Relaxation rate of a facilitated spin chain with a softened constraint

In equilibrium the sites of an infinite chain independently hold 0 or 1, with probabilities 1/5 and 4/5. Site i is redrawn at rate 1 if all of {i − 2, i + 1, i + 2} are 1, and at rate 1/20 otherwise. Bound the generator's gap Δ.

All bounds are rounded outwards (lower ones down, upper ones up). The percentage width comes from the printed bounds, as does the percentage after “at least”, which is rounded down.

Minus the generator is H = Σhᵢ, where hᵢ = g(1 − average over site i), and the rate g depends on the context, which is written with a dot for that site. Comparison with independent sites gives Δ ≥ 1/20.

On 2 free sites (in parentheses) between fixed ones, the nonzero blocks of H are
00(00,01,10,11)00 (and 10 more with this spectrum): [[8,−4,−4,0], [−1,5,0,−4], [−1,0,5,−4], [0,−1,−1,2]]/100, eigenvalues 0, 1/20 (×2), 1/10
01(00,01,10,11)11: [[84,−80,−4,0], [−20,24,0,−4], [−1,0,81,−80], [0,−1,−20,21]]/100, eigenvalues 0, 1/20, 1, 21/20
10(00,01,10,11)10 (and 2 more with this spectrum): [[8,−4,−4,0], [−1,81,0,−80], [−1,0,5,−4], [0,−20,−1,21]]/100, characteristic polynomial x(20x − 1)(2000x² − 2200x + 181), eigenvalues 0, 1/20, 0.0896, 1.01
11(00,01,10,11)11: [[84,−80,−4,0], [−20,100,0,−80], [−1,0,81,−80], [0,−20,−20,40]]/100, characteristic polynomial x(x − 1)(100x² − 205x + 86), eigenvalues 0, (41 − √305)/40, 1, (41 + √305)/40

On 3 free sites, the slowest blocks of H are
00(000,001,010,011,100,101,110,111)00 (and 4 more with this spectrum): [[12,−4,−4,0,−4,0,0,0], [−1,9,0,−4,0,−4,0,0], [−1,0,9,−4,0,0,−4,0], [0,−1,−1,6,0,0,0,−4], [−1,0,0,0,9,−4,−4,0], [0,−1,0,0,−1,6,0,−4], [0,0,−1,0,−1,0,6,−4], [0,0,0,−1,0,−1,−1,3]]/100, eigenvalues 0, 1/20 (×3), 1/10 (×3), 3/20
00(000,001,010,011,100,101,110,111)11 (and 1 more with this spectrum): [[12,−4,−4,0,−4,0,0,0], [−1,9,0,−4,0,−4,0,0], [−1,0,9,−4,0,0,−4,0], [0,−1,−1,6,0,0,0,−4], [−1,0,0,0,85,−80,−4,0], [0,−1,0,0,−20,25,0,−4], [0,0,−1,0,−1,0,82,−80], [0,0,0,−1,0,−1,−20,22]]/100, characteristic polynomial x(20x − 1)²(10x − 1)(2000x² − 2200x + 181)(250x² − 300x + 37), eigenvalues 0, 1/20 (×2), 0.0896, 1/10, (30 − √530)/50, …

Upper bounds. A test function Σₓe^(ikx)uₓ gives Δ ≤ f/S, its Dirichlet form over its variance, per site. Below, [w] is 1 where the string w occurs and 0 elsewhere. For u = [010] at k = π, f sums probability × rate × |change|² over one direction of each move that contributes: 0(1→0)0 4/125 × 1/100 × 1; 0(1→0)10 16/625 × 1/100 × 1; 01(1→0)0 16/625 × 1/100 × 1; 01(1→0)10 64/3125 × 1/100 × 4; 01(1→0)11 256/3125 × 1/100 × 1; 11(1→0)10 256/3125 × 1/100 × 1. S is the Fourier sum of the covariances at all distances, and both come from unrounded values. The best few distinct bounds from each length of string, with k the best multiple of π/2 or π/3 for each u:
u | mean | covariance at distance 0, 1, … | k | S | f | Δ ≤
[0] | 1/5 | 4/25 | 0 | 4/25 | 0.0858 | 0.537
[00] | 1/25 | 24/625, 4/625 | 0 | 32/625 | 0.0194 | 0.379
[10] | 4/25 | 84/625, −16/625 | π | 116/625 | 0.0728 | 0.393
[000] | 1/125 | 124/15625, 24/15625, 4/15625 | 0 | 36/3125 | 97/78125 | 97/900
[010] | 4/125 | 484/15625, −16/15625, 64/15625 | π | 644/15625 | 257/78125 | 0.0799
[1010] | 16/625 | 0.0249, −0.000655, 0.00344, −0.000655 | π | 0.034447 | 0.0030351 | 0.0882
[11010] | 64/3125 | 0.0201, −0.000419, −0.000419, −0.000419, … | π | 0.02006 | 0.002001 | 0.0998
[101010] | 64/15625 | 0.00408, −0.0000168, 0.000639, −0.0000168, … | π | 0.00563 | 0.000758 | 0.135
Optimizing u on 2, 3, 7, 9 sites (2, 4, 64, 256 parameters, 0.4 s) gives Δ ≤ 0.365, 0.07396, 0.073383, 0.073383 at k = 0, π, 0, 0.

Lower bounds. Let εₘ be the least nonzero level of m consecutive terms with the worst fixed boundary. Terms more than 2 apart commute, so their products are ≥ 0, and ‖h‖ ≤ 1. Squaring the block and adding its translates, as Knabe did, then gives Δ ≥ (mεₘ − 2²)/(m − 2), which no length below makes positive. More flexibly, a semidefinite program makes Σᵢⱼhᵢhⱼ/(m − |i − j|) − γΣhᵢ/m + Y⊗1 − 1⊗Y ≥ 0 on the block, where Y acts on the excited states of m − 1 terms, within each class of strings that they connect. Over all translates Y cancels and only distant products are missing, so H² ≥ γH and Δ ≥ γ.
m | largest matrix | εₘ ≥ | that boundary | unknowns in Y | γ | seconds
3 | 8 | 1/20 | 00…00 | 96 | 0.0714 | 0.07
4 | 16 | 1/20 | 00…00 | 448 | 0.07265 | 0.1
5 | 32 | 1/20 | 00…00 | 1920 | 0.073364 | 2
6 | 64 | 1/20 | 00…00 | – | not run | 0.05
7 | 128 | 0.049999 | 00…00 | – | not run | 0.1
8 | 256 | 0.049999 | 00…00 | – | not run | 0.7

What mattered at m = 5. Each version of that inequality is limited by a worst block state (uncertified), whose products at distance 0, 1, … add up to about the best γ, in units of its energy. With Y = 0 it has 22, 22, ≈0, 22, 34% of its energy on successive terms (averaged over degenerate states), whereas Y forces equal shares.
version | % of its energy in the leading contexts | products by distance | γ
Y = 0 | 01·11: 18, 11·10: 18, 00·11: 10, 11·00: 10, the rest: 43 (100% in all before rounding) | 0.0500, ≈0, ≈0, ≈0, ≈0 | 0.0499
no products beyond distance 2 | 01·11: 25, 11·10: 24, 01·10: 13, 01·01: 7, the rest: 31 | 0.0610, −0.0024, 0.0134 | 0.0720
full | 01·11: 21, 11·10: 18, 01·10: 16, 00·11: 7, the rest: 38 | 0.0599, −0.0020, 0.0149, 0.0003, 0.0003 | 0.073364

So 0.073364 ≤ Δ ≤ 0.073383, a width of 0.026% of the upper bound. The level ε₈ ≤ 0.050001, with 22, 22, ≈0, ≈0, ≈0, ≈0, 22, 34% of its energy on successive terms (averaged over its degenerate states), lies at least 31% below Δ: the ends put it inside the bulk gap.